Laser alignment of 1,3-diselenetane at 5 GW/cm²

Treat 1,3-diselenetane (SMILES C1[Se]C[Se]1) as a rigid rotor with polarizabilities 13.52, 11.27 and 9.35 Å³ along its principal axes of inertia a, b and c (B3LYP/def2-SVPD), in a linearly polarized, nonresonant laser. With no angular momentum about the polarization, a state is a function of the polarization's direction n = (x, y, z) in that frame. In GHz, with L = −i n×∇ on the unit sphere, rounded rotational constants, a coupling of 0.3163 per Å³·GW/cm² and an isotropic shift dropped,

H = 8.27 L_x² + 1.44 L_y² + 1.25 L_z² − 6.59x² − 3.04y².

Ignoring nuclear spin, bound the ground level E, the distance δ to the lowest level that is odd under n → −n, and the alignment ⟨x²⟩. All claims are about this model, not about experiment.

Bounds, including derived ones, are rounded outwards (lower ones down, upper ones up). Percentages come from the printed numbers.

Write X = x², Y = y² and Z = z², so that X + Y + Z = 1. Since ‖(iL_x − w·yz)ψ‖² ≥ 0, L_x² ≥ w(Z − Y) − w²YZ for any real w, and cyclically for the other axes. The choices w = (−0.136, 1.28, −1.144) give

8.27 L_x² ≥ −1.12472(Z − Y) − 0.15296192YZ,
1.44 L_y² ≥ 1.8432(X − Z) − 2.359296ZX,
1.25 L_z² ≥ −1.43(Y − X) − 1.63592XY,

so H ≥ U ≈ −3.3168X − 3.3453Y − 2.9679Z − 0.153YZ − 2.3593ZX − 1.6359XY. A quadratic on a triangle is lowest at a corner, or at a stationary point of an edge or of the inside. The corners give −3.3168, −3.3453 and −2.9679, and the stationary points −3.7451 at (0.574, 0, 0.426), −3.7401 at (0.491, 0.509, 0) and −3.7477 at (0.538, 0.191, 0.27). Hence E ≥ −3.748, where the potential alone gives −6.59.

The table shows what each square is worth, with the other w's optimized again. If the w's add to zero, U is the local energy of the exponential of a quadratic form, as in Barta's method. Slack is the distance to the best upper bound below, −3.5307695, relative to the zero-point energy 3.06.

choice | bound | slack
all three free | −3.748 | 7.1%
sum zero: (−0.136, 1.28, −1.144) | −3.748 | 7.1%
without 8.27 L_x² | −3.877 | 11%
without 1.44 L_y² | −4.322 | 26%
without 1.25 L_z² | −4.230 | 23%

Here the third free parameter gains almost nothing over Barta's form.

From above, a constant has energy −9.63/3, so E ≤ −3.210, too high by 10% of the zero-point energy. To converge, keep the spherical harmonics of one parity up to degree J (Ritz's upper bound), and among the rest replace the potential by −6.59. That lowers H and leaves only degree J + 2 coupled, while higher degrees lie above 1.25(J + 4)(J + 5) − 6.59.

J (even, odd) | E | odd level | δ | time
0, 1 | [−3.67, −3.21] | [−2.03, −1.87] | [1.18, 1.80] | 10 ms
2, 3 | [−3.5311, −3.5280] | [−2.00174, −2.00129] | [1.5262, 1.5299] | 10 ms
4, 5 | [−3.5307730, −3.5307695] | [−2.00170494, −2.00170467] | [1.52906, 1.52907] | 20 ms

This passes the three squares at J = 0. Without the laser δ would be 2.69, so it is now 0.57 of that. E is concave in the coefficient 6.59 of −x², with slope −⟨x²⟩. It is at least −3.49876 at 6.52 and −3.56293 at 6.66, and at most −3.53076 midway. So (−3.49876 + 3.53076)/0.07 ≤ ⟨x²⟩ ≤ (−3.53076 + 3.56293)/0.07, and the a axis of 1,3-diselenetane has 0.4571 ≤ ⟨x²⟩ ≤ 0.4596. The last Ritz state has means (0.458, 0.278, 0.264) for (X, Y, Z), uncertified.

Gaps and ratios use the printed bounds unless stated. Intermediate decimals and uncertified values are each rounded from full precision.